Three lower bounds compared for a Coulomb-plus-quadratic potential in three dimensions

(a) A particle in three dimensions has H = −∇² + V with V = r²/2 − 6/r (ħ²/2m = 1). E₀ is its lowest energy with angular momentum ℓ = 1. Bound E₀ by a solvable potential, by a factorization and by Temple's inequality.
(b) As in (a), with V = r² − 6/r.

Bounds are rounded outwards (lower ones down, upper ones up), and energy variances are rounded up. Gaps, percentages and ratios of misses come from the rounded numbers as printed.

(a) Writing ψ = rYf(r), with Y a spherical harmonic, makes f a radial function in 5 dimensions, with ∇²f = f″ + 4f′/r and weight r⁴.

The Coulomb potential V₀ = −7/r has levels eₙ = −49/(4(n + 2)²). Since
  r(V − V₀ − 3/2) = r³/2 − 3r/2 + 1 = (r − 1)²(r/2 + 1) ≥ 0
min–max gives E₀ ≥ −49/16 + 3/2 = −25/16.

For real W(r), integrating ‖f′ + Wf‖² by parts gives H = A†A + U, with A = d/dr + W and U = V + div W − W², where div W = W′ + 4W/r (it is enough to treat f that vanish near r = 0). As A†A ≥ 0, E₀ ≥ inf U, and a number lies under U if the difference can be written with no negative term. With W = br + a, U = (1/2 − b²)r² − 2abr + 5b − a² + (4a − 6)/r, and inf U is largest near a = 1.50 and b = 0.335. For W = r/3 + 3/2,
  div W = 5/3 + 6/r and W² = r²/9 + r + 9/4
  U = 7r²/18 − r − 7/12
  U + 103/84 = 7r²/18 − r + 9/14 = (7/18)(r − 9/7)² ≥ 0
so E₀ ≥ −103/84 > −1.227.

Let E₁ be the next level in this sector. The Coulomb potential V₀ = −12/r has levels eₙ = −36/(n + 2)². Since
  r(V − V₀ − 39/8) = r³/2 − 39r/8 + 6 = (1/2)r(r − 3/2)² + (3/2)(r − 2)² ≥ 0
min–max gives E₁ ≥ −4 + 39/8 = 7/8. If E₁ ≥ ρ, then (H − E₀)(H − ρ) ≥ 0, so a state of mean energy η < ρ and variance σ² gives Temple's bounds η − σ²/(ρ − η) ≤ E₀ ≤ η.

For f = (1 + 5r/4)φ with φ = e^(−5r/2), (H + 1)f = (5r³/8 + r²/2 − 105r/16 + 6 − 1/r)φ. Averaging over the normalized φ², ⟨rⁿ⁺¹⟩/⟨rⁿ⟩ = (n + 5)/5, so ⟨1/r²⟩ = 25/12, ⟨1/r⟩ = 5/4, ⟨r⟩ = 1, ⟨r²⟩ = 6/5, ⟨r³⟩ = 42/25, ⟨r⁴⟩ = 336/125, ⟨r⁵⟩ = 3024/625 and ⟨r⁶⟩ = 6048/625. Then
  ‖f‖² = ⟨25r²/16 + 5r/2 + 1⟩ = 15/8 + 5/2 + 1 = 43/8
  (f, (H + 1)f) = ⟨25r⁴/32 + 5r³/4 − 493r²/64 + 15r/16 + 19/4 − 1/r⟩ = 21/10 + 21/10 − 1479/160 + 15/16 + 19/4 − 5/4 = −97/160
  ‖(H + 1)f‖² = ⟨25r⁶/64 + 5r⁵/8 − 509r⁴/64 + 15r³/16 + 12241r²/256 − 319r/4 + 393/8 − 12/r + 1/r²⟩ = 189/50 + 378/125 − 10689/500 + 63/40 + 36723/640 − 319/4 + 393/8 − 15 + 25/12 = 40273/48000
so η = −1 + (−97/160)/(43/8) = −957/860 and σ² = (40273/48000)/(43/8) − (97/860)² < 0.144. Thus E₀ ≥ −957/860 − 0.144/(7/8 + 957/860) > −1.186.

So −1.186 ≤ E₀ ≤ −1.112, a gap of 2.0% of the kinetic energy (3.79). Numerically (uncertified) E₀ ≈ −1.1303. On the same scale the lower bounds −1.563, −1.227 and −1.186 miss it by 11%, 2.6% and 1.5%, and the upper by 0.48%. Here Temple's inequality comes 0.0967/0.0557 ≈ 1.7 times closer than the factorization.

(b) The Coulomb potential V₀ = −8/r has levels eₙ = −16/(n + 2)². Since
  r(V − V₀ − 3) = r³ − 3r + 2 = (r − 1)²(r + 2) ≥ 0
min–max gives E₀ ≥ −4 + 3 = −1.

With W = br + a, U = (1 − b²)r² − 2abr + 5b − a² + (4a − 6)/r, and inf U is largest near a = 1.50 and b = 0.547. For W = r/2 + 3/2,
  div W = 5/2 + 6/r and W² = r²/4 + 3r/2 + 9/4
  U = 3r²/4 − 3r/2 + 1/4
  U + 1/2 = 3r²/4 − 3r/2 + 3/4 = (3/4)(r − 1)² ≥ 0
so E₀ ≥ −1/2 = −0.5.

The Coulomb potential V₀ = −12/r has levels eₙ = −36/(n + 2)². Since
  r(V − V₀ − 31/5) = r³ − 31r/5 + 6 = r(r − 4/3)² + (8/3)(r − 3/2)² + r/45 ≥ 0
min–max gives E₁ ≥ −4 + 31/5 = 11/5.

For f = (1 + 3r)φ with φ = e^(−3r), Hf = (3r³ + r² − 27r + 27 − 6/r)φ. Averaging over the normalized φ², ⟨rⁿ⁺¹⟩/⟨rⁿ⟩ = (n + 5)/6, so ⟨1/r²⟩ = 3, ⟨1/r⟩ = 3/2, ⟨r⟩ = 5/6, ⟨r²⟩ = 5/6, ⟨r³⟩ = 35/36, ⟨r⁴⟩ = 35/27, ⟨r⁵⟩ = 35/18 and ⟨r⁶⟩ = 175/54. Then
  ‖f‖² = ⟨9r² + 6r + 1⟩ = 15/2 + 5 + 1 = 27/2
  (f, Hf) = ⟨9r⁴ + 6r³ − 80r² + 54r + 9 − 6/r⟩ = 35/3 + 35/6 − 200/3 + 45 + 9 − 9 = −25/6
  ‖Hf‖² = ⟨9r⁶ + 6r⁵ − 161r⁴ + 108r³ + 747r² − 1470r + 1053 − 324/r + 36/r²⟩ = 175/6 + 35/3 − 5635/27 + 105 + 1245/2 − 1225 + 1053 − 486 + 108 = 260/27
so η = (−25/6)/(27/2) = −25/81 and σ² = (260/27)/(27/2) − (25/81)² = 4055/6561. Thus E₀ ≥ −25/81 − (4055/6561)/(11/5 + 25/81) = −5075/9144 > −0.556.

So −0.500 ≤ E₀ ≤ −0.308, a gap of 4.2% of the kinetic energy (4.62). Numerically (uncertified) E₀ ≈ −0.3424. On the same scale the lower bounds −1.000, −0.500 and −0.556 miss it by 14%, 3.4% and 4.6%, and the upper by 0.74%. Here the factorization comes 0.2136/0.1576 ≈ 1.4 times closer than Temple's inequality.